Two-electron density-matrix bounds for dioxygen difluoride (FOOF), (6e, 6o)

The model geometry is C2, with these bond lengths in Å: O1–F1, O2–F2 1.47; O1–O2 1.24. Angle: F1–O1–O2 109°. Dihedral: F1–O1–O2–F2 −87°. H is the Coulomb Hamiltonian of 6 electrons in the 6 natural orbitals of a ¹A CASSCF/cc-pVDZ solution, with 14 inner orbitals (7 a, 7 b) kept full. This finite model is defined by its integrals in double precision, and its lower bounds say nothing about the continuum.

Orbitals (C2 labels; main atomic weights):
1 (a): σ(O1–O2); O 2p 96%
2 (a): σ(O–F); F 2p 55%, O 2p 44%
3 (b): σ(O–F); F 2p 56%, O 2p 44%
4 (b), 5 (a): σ*(O–F); O 2p 51%, F 2p 40%
6 (b): σ*(O1–O2); O 2p 77%, O 2s 16%

The determinant Φ with occupations |222000⟩ lies at −348.2234 hartree. E is H's lowest singlet eigenvalue, in millihartree (mEh) from there, and −E will be called the correlation energy. How closely does each positivity condition bound E, and what does it forbid?

Energy bounds are rounded outwards (lower ones down, upper ones up). The gaps and percentages that follow come from the printed numbers, and are rounded down where marked ≥.

⟨H⟩ is linear in the one- and two-electron density matrices (the moments), so its minimum under conditions that every state obeys is a lower bound, here certified in interval arithmetic. The minimizing moments are called the optimum. With annihilators a, occupations n = a†a and their total N, ⟨B†B⟩ ≥ 0 for any linear combination B of monomials aa (D), a†a† (Q) or a†a (G). For aaa (T1) or a†aa (T2), the three-electron terms cancel in ⟨B†B + BB†⟩ ≥ 0. The moments are spin-invariant, and obey the sum rules ⟨X(N − 6)⟩ = ⟨XS_z⟩ = 0 for X = 1 or a†a. So the 6 electrons form 6 singlet and 9 triplet pairs, as do the 6 holes. The 201 distinct moments fill blocks of these sizes.
operators | A | B
D, Q, spin 0 | 12 | 9
D, Q, spin 1 | 6 | 9
G, spin 0 | 18 | 18
G, spin 1 | 18 | 18
T1, spin 1/2 | 35 | 35
T1, spin 3/2 | 10 | 10
T2, spin 1/2 | 108 | 108
T2, spin 3/2 | 45 | 45

H couples Φ by V = 264 mEh to a function with occupations |211110⟩ that lies Δ = 1519 above it, so those two alone reach about Δ/2 − √(V² + Δ²/4) = −45. Full CI (92 ¹A functions) gives a state Ψ with the leading weights |222000⟩ 0.873, |211110⟩ 0.053, |220200⟩ 0.015, |202020⟩ 0.015, |220020⟩ 0.012, |202200⟩ 0.011 and occupations 1.969, 1.884, 1.882, 0.118, 0.116, 0.030. Ψ proves E ≤ −169.695 and is numerically exact, so a lower bound's gap to that is its own slack. Among cheaper upper bounds, CISD (30 functions) gives −157.4, CISDT (62 functions) gives −158.0 and CISDTQ (87 functions) gives −169.46.

In the ladder, Pauli caps each spin orbital at one electron. An eigenvalue is the least value of a condition's mean square over B with coefficients of norm 1, and the last column has those below −10⁻⁵ of the next two conditions, at each optimum.
conditions | E ≥ | gap | gap over −E | seconds | eigenvalues
D | −1774 | 1604.305 | 945% | 0.02 | Q −1.7, G −5.4
D+Pauli | −1662 | 1492.305 | 879% | 0.02 | Q −1.0, G −2.5
DQ | −576 | 406.305 | 239% | 0.02 | G −1.4, T1 −0.47
DG | −176.46 | 6.765 | 4.0% | 0.04 | Q −0.044, T1 −0.037
DQG | −174.92 | 5.225 | 3.1% | 0.05 | T1 −0.0053, T2 −0.0089
DQG+T1 | −171.363 | 1.668 | 0.98% | 0.1 | T2 −0.0014
DQG+T2 | −169.948 | 0.253 | 0.15% | 0.4 | –
DQG+T1+T2 | −169.946 | 0.251 | 0.15% | 0.5 | –

D alone lets orbital 1 [σ(O1–O2)] hold 2.73 electrons, and Pauli closes 7.0% of the D gap.

The D+Pauli optimum violates Q, for example on orbital 1 [σ(O1–O2)]. For B = a†₁↑a†₁↓, B†B = (1−n₁↑)(1−n₁↓) = 1 − n₁↑ − n₁↓ + n₁↑n₁↓ has the mean 0.013 in Ψ, but −0.989 in that optimum. In all, Q closes 73% of the D+Pauli gap. Imposing this inequality alone gives E ≥ −1493, or 16% of the gain from Q.

The DQ optimum violates G, for example on orbitals 2, 3 [σ(O–F)] and 4, 5 [σ*(O–F)]. Take B₁ = a†₅↓a₄↓ and B₂ = a†₂↑a₃↑.
rounded mean of | Ψ | DQ
B₁†B₁ = n₄↓(1−n₅↓) = n₄↓ − n₄↓n₅↓ | 0.056 | 0.072
B₂†B₂ = (1−n₂↑)n₃↑ = n₃↑ − n₂↑n₃↑ | 0.054 | 0.072
B₁†B₂ = a†₄↓a₅↓a†₂↑a₃↑ = a†₂↑a†₄↓a₅↓a₃↑ | −0.027 | −0.398
In the last column the cross term's size exceeds the Cauchy–Schwarz limit √(0.072×0.072) = 0.072. For B = B₁ + B₂, ⟨B†B⟩ = 0.072 + 0.072 − 2×0.398 = −0.652, against 0.056 in Ψ. In all, G closes 99% of the DQ gap. Imposing this 2×2 block alone gains next to nothing. All of G on these 4 orbitals gives E ≥ −405, or 43% of the gain from G.

The DG optimum violates Q, for example on orbitals 1 [σ(O1–O2)], 3 [σ(O–F)] and 4 [σ*(O–F)]. Take B₁ = a†₄↑a†₄↓, B₂ = a†₁↑a†₁↓ and B₃ = a†₃↑a†₃↓.
rounded mean of | Ψ | DG
B₁†B₁ = (1−n₄↑)(1−n₄↓) = 1 − n₄↑ − n₄↓ + n₄↑n₄↓ | 0.913 | 0.910
B₂†B₂ = (1−n₁↑)(1−n₁↓) = 1 − n₁↑ − n₁↓ + n₁↑n₁↓ | 0.013 | 0.016
B₃†B₃ = (1−n₃↑)(1−n₃↓) = 1 − n₃↑ − n₃↓ + n₃↑n₃↓ | 0.031 | 0.016
B₁†B₂ = a₄↓a₄↑a†₁↑a†₁↓ = a†₁↑a†₁↓a₄↓a₄↑ | −0.009 | −0.045
B₁†B₃ = a₄↓a₄↑a†₃↑a†₃↓ = a†₃↑a†₃↓a₄↓a₄↑ | −0.124 | −0.135
B₂†B₃ = a₁↓a₁↑a†₃↑a†₃↓ = a†₃↑a†₃↓a₁↓a₁↑ | 0.002 | −0.011
For B = B₁ + 2B₂ + 4B₃, the last column gives ⟨B†B⟩ = 0.910 + 4×0.016 + 16×0.016 − 4×0.045 − 8×0.135 − 16×0.011 = −0.206, against 0.465 in Ψ. In all, Q closes 23% of the DG gap. Imposing this 3×3 block alone gains next to nothing. All of Q on these 3 orbitals gains next to nothing.

The DQG optimum violates T1, for example on orbitals 1 [σ(O1–O2)], 4 [σ*(O–F)] and 6 [σ*(O1–O2)]. For B = a₆↑a₄↑a₁↑ (braces are anticommutators), {B†, B} = n₁↑n₄↑n₆↑ + (1−n₁↑)(1−n₄↑)(1−n₆↑) = 1 − n₁↑ − n₄↑ − n₆↑ + n₁↑n₄↑ + n₁↑n₆↑ + n₄↑n₆↑ has the mean 0.0002 in Ψ, but −0.0020 in that optimum. In all, T1 closes 68% of the DQG gap. Imposing this inequality alone gives E ≥ −174.82, or 2.8% of the gain from T1. All of T1 on these 3 orbitals gives E ≥ −174.66, or 7.3% of that gain.

The DQG optimum violates T2, for example on orbitals 1 [σ(O1–O2)], 2 [σ(O–F)], 4 [σ*(O–F)] and 6 [σ*(O1–O2)]. Take B₁ = a†₂↓a₄↑a₁↑ and B₂ = a†₁↓a₆↑a₁↑.
rounded mean of | Ψ | DQG
{B₁†, B₁} = n₁↑(1−n₂↓)n₄↑ + (1−n₁↑)n₂↓(1−n₄↑) = n₂↓ − n₁↑n₂↓ + n₁↑n₄↑ − n₂↓n₄↑ | 0.0413 | 0.0331
{B₂†, B₂} = n₁↑(1−n₁↓)n₆↑ + (1−n₁↑)n₁↓(1−n₆↑) | 0.0008 | 0.0001
{B₁†, B₂} = −[n₁↑ + (1−n₁↑)]a†₁↓a†₄↑a₆↑a₂↓ = −a†₁↓a†₄↑a₆↑a₂↓ | −0.0045 | −0.0097
In the last column the cross term's size exceeds the Cauchy–Schwarz limit √(0.0331×0.0001) = 0.0018. For B = B₁ + 3B₂, ⟨B†B + BB†⟩ = 0.0331 + 9×0.0001 − 6×0.0097 = −0.0242, against 0.0215 in Ψ. In all, T2 closes 95% of the DQG gap. Imposing this 2×2 block alone gives E ≥ −174.18, or 15% of the gain from T2. All of T2 on these 4 orbitals gives E ≥ −173.28, or 33% of that gain.

The DQG+T1 optimum violates T2, for example on orbitals 1 [σ(O1–O2)], 2, 3 [σ(O–F)], 4, 5 [σ*(O–F)] and 6 [σ*(O1–O2)]. Take B₁ = a†₃↓a₅↑a₁↑, B₂ = a†₂↓a₄↑a₁↑, B₃ = a†₆↓a₆↑a₄↑ and B₄ = a†₁↓a₆↑a₁↑, with {B₁†, B₃} = 0.
rounded mean of | Ψ | DQG+T1
{B₁†, B₁} = n₁↑(1−n₃↓)n₅↑ + (1−n₁↑)n₃↓(1−n₅↑) = n₃↓ − n₁↑n₃↓ + n₁↑n₅↑ − n₃↓n₅↑ | 0.042449 | 0.040793
{B₂†, B₂} = n₁↑(1−n₂↓)n₄↑ + (1−n₁↑)n₂↓(1−n₄↑) | 0.041331 | 0.039632
{B₃†, B₃} = n₄↑n₆↑(1−n₆↓) + (1−n₄↑)(1−n₆↑)n₆↓ | 0.001430 | 0.001723
{B₄†, B₄} = n₁↑(1−n₁↓)n₆↑ + (1−n₁↑)n₁↓(1−n₆↑) | 0.000762 | 0.000826
{B₁†, B₂} = −[n₁↑ + (1−n₁↑)]a†₂↓a†₅↑a₄↑a₃↓ = −a†₂↓a†₅↑a₄↑a₃↓ | 0.026312 | 0.026122
{B₁†, B₄} = −[n₁↑ + (1−n₁↑)]a†₁↓a†₅↑a₆↑a₃↓ = −a†₁↓a†₅↑a₆↑a₃↓ | −0.004417 | −0.005090
{B₂†, B₃} = −[n₄↑ + (1−n₄↑)]a†₁↑a†₆↓a₆↑a₂↓ = −a†₁↑a†₆↓a₆↑a₂↓ | 0.000426 | 0.000473
{B₂†, B₄} = −[n₁↑ + (1−n₁↑)]a†₁↓a†₄↑a₆↑a₂↓ = −a†₁↓a†₄↑a₆↑a₂↓ | −0.004496 | −0.005208
{B₃†, B₄} = [n₆↑ + (1−n₆↑)]a†₁↓a†₄↑a₆↓a₁↑ = a†₁↓a†₄↑a₆↓a₁↑ | −0.000243 | −0.000286
For B = B₁ + B₂ + 2B₃ + 13B₄, the last column gives ⟨B†B + BB†⟩ = 0.040793 + 0.039632 + 4×0.001723 + 169×0.000826 + 2×0.026122 − 26×0.005090 + 4×0.000473 − 26×0.005208 − 52×0.000286 = −0.001573, against 0.028232 in Ψ. In all, T2 closes 85% of the DQG+T1 gap. Imposing this 4×4 block alone gains next to nothing.

The optima's moments, here and above, are uncertified. In this selection, n with no arrow counts both spins, and S is an orbital's spin.
rounded mean of | Ψ | DQG+T1+T2 | DQG+T1 | DQG | DQ
n₁ | 1.969 | 1.969 | 1.968 | 1.966 | 1.681
n₂ | 1.884 | 1.884 | 1.883 | 1.882 | 1.189
n₃ | 1.882 | 1.882 | 1.881 | 1.879 | 1.184
n₄ | 0.118 | 0.118 | 0.120 | 0.121 | 0.809
n₅ | 0.116 | 0.116 | 0.118 | 0.119 | 0.817
n₆ | 0.030 | 0.030 | 0.031 | 0.033 | 0.320
a†₄↑a†₄↓a₃↓a₃↑ | −0.124 | −0.124 | −0.133 | −0.130 | −0.216
a†₅↑a†₅↓a₂↓a₂↑ | −0.122 | −0.122 | −0.130 | −0.127 | −0.218
a†₆↑a†₆↓a₁↓a₁↑ | −0.110 | −0.110 | −0.110 | −0.114 | −0.259
S₂·S₃ | −0.040 | −0.040 | −0.043 | −0.045 | 0.233
S₄·S₅ | −0.040 | −0.040 | −0.042 | −0.042 | 0.228

So −169.946 ≤ E ≤ −169.695. CISD provably holds at least 157.4/174.92 ≥ 89.9% of the correlation energy by DQG, and 157.4/169.946 ≥ 92.6% by DQG+T1+T2.